Two strictly correlated electrons in a Gaussian dot with a Gaussian core

In the continuous plane, two electrons have a density ρ that is the sum of a part ∝ exp(−r²), holding 1.2, and a part ∝ exp(−r²/9), holding 0.8. Pairs at distance d repel with w = 1/d − 1/√(d² + 4). V is the least mean repulsion of any plan, a joint distribution of the two positions with density ρ.

Bounds on the repulsion are rounded outwards (lower ones down, upper ones up). Gaps come from the printed numbers.

The distance is at most r₁ + r₂, with equality on opposite sides of the centre. Its mean is therefore at most ∫rρ ≈ 1.2·0.8862 + 0.8·2.659 ≈ 3.191, and as w is falling and convex, V ≥ w(∫rρ) ≥ 0.0478. Convexity also makes it best to match small radii with large ones, since swapping partners brings two distances closer together whenever one pair has both larger radii. With N(r) the mean number within r, the optimal plan has N(r₁) = t and N(r₂) = 2 − t, for t uniform in (0, 1). The two radii meet at r = 1.16.

To bound its energy, cut t into K equal slices. Since w is convex, a pair's mean repulsion in a slice is at least w at its mean distance (Jensen), and at most the chord of w there, drawn across all distances that the positions' ranges allow (w at the least, if they are unbounded). For K = 5, with the chords from unrounded radii:
t | inner radius | outer radius | mean distance | repulsion ≥ | ≤
0 to 0.2 | 0 to 0.409 | 3.53 to ∞ | 0.269 + 4.55 | 0.0158 | 0.0368
0.2 to 0.4 | 0.409 to 0.605 | 2.51 to 3.53 | 0.511 + 2.99 | 0.0376 | 0.0430
0.4 to 0.6 | 0.605 to 0.781 | 1.81 to 2.51 | 0.69345 + 2.1312 | 0.0650 | 0.0713
0.6 to 0.8 | 0.781 to 0.960 | 1.42 to 1.81 | 0.8691 + 1.598 | 0.0904 | 0.0949
0.8 to 1 | 0.960 to 1.16 | 1.16 to 1.42 | 1.058 + 1.283 | 0.1023 | 0.1059

Averaging over the slices, with the last upper bound standing for V in gap/V:
K | V ≥ | V ≤ | gap/V | time
1 | 0.0478 | 0.4286 | 605% | <0.01 s
2 | 0.0593 | 0.1236 | 102% | <0.01 s
5 | 0.06222 | 0.07038 | 13% | 0.01 s
20 | 0.06291 | 0.06349 | 0.92% | 0.03 s
100 | 0.062971 | 0.063006 | 0.056% | 0.1 s
500 | 0.06297503 | 0.06297770 | 0.0042% | 0.6 s

The dual certificate is the Kantorovich potential u, with u′(r) = w′(r + f), where f is the partner's radius, and u(∞) = 0. Then u(r₁) + u(r₂) − w(d) is greatest on the plan, where it equals 0.2152, so V = ∫ρu − 0.2152. Uncertified values:
r | N(r) | f | w(r + f) | u(r) | u(f)
0.088 | 0.010 | 6.28 | 0.0072 | 0.2150 | 0.0074
0.2 | 0.051 | 4.985 | 0.0129 | 0.2145 | 0.0137
0.35 | 0.149 | 3.888 | 0.0226 | 0.2129 | 0.0249
0.51 | 0.298 | 2.984 | 0.0378 | 0.2096 | 0.0434
0.65 | 0.450 | 2.3012 | 0.0583 | 0.2042 | 0.0693
0.78 | 0.599 | 1.815 | 0.0801 | 0.1961 | 0.0992
0.91 | 0.746 | 1.506 | 0.0951 | 0.1851 | 0.1251
1.1 | 0.943 | 1.227 | 0.1038 | 0.1661 | 0.1528
1.2 | 1.034 | 1.1245 | 0.1041 | 0.1557 | 0.1636
1.6 | 1.305 | 0.864 | 0.0907 | 0.1166 | 0.1893
2.5 | 1.598 | 0.607 | 0.0512 | 0.0602 | 0.2062
3.9 | 1.852 | 0.348 | 0.0224 | 0.0247 | 0.2129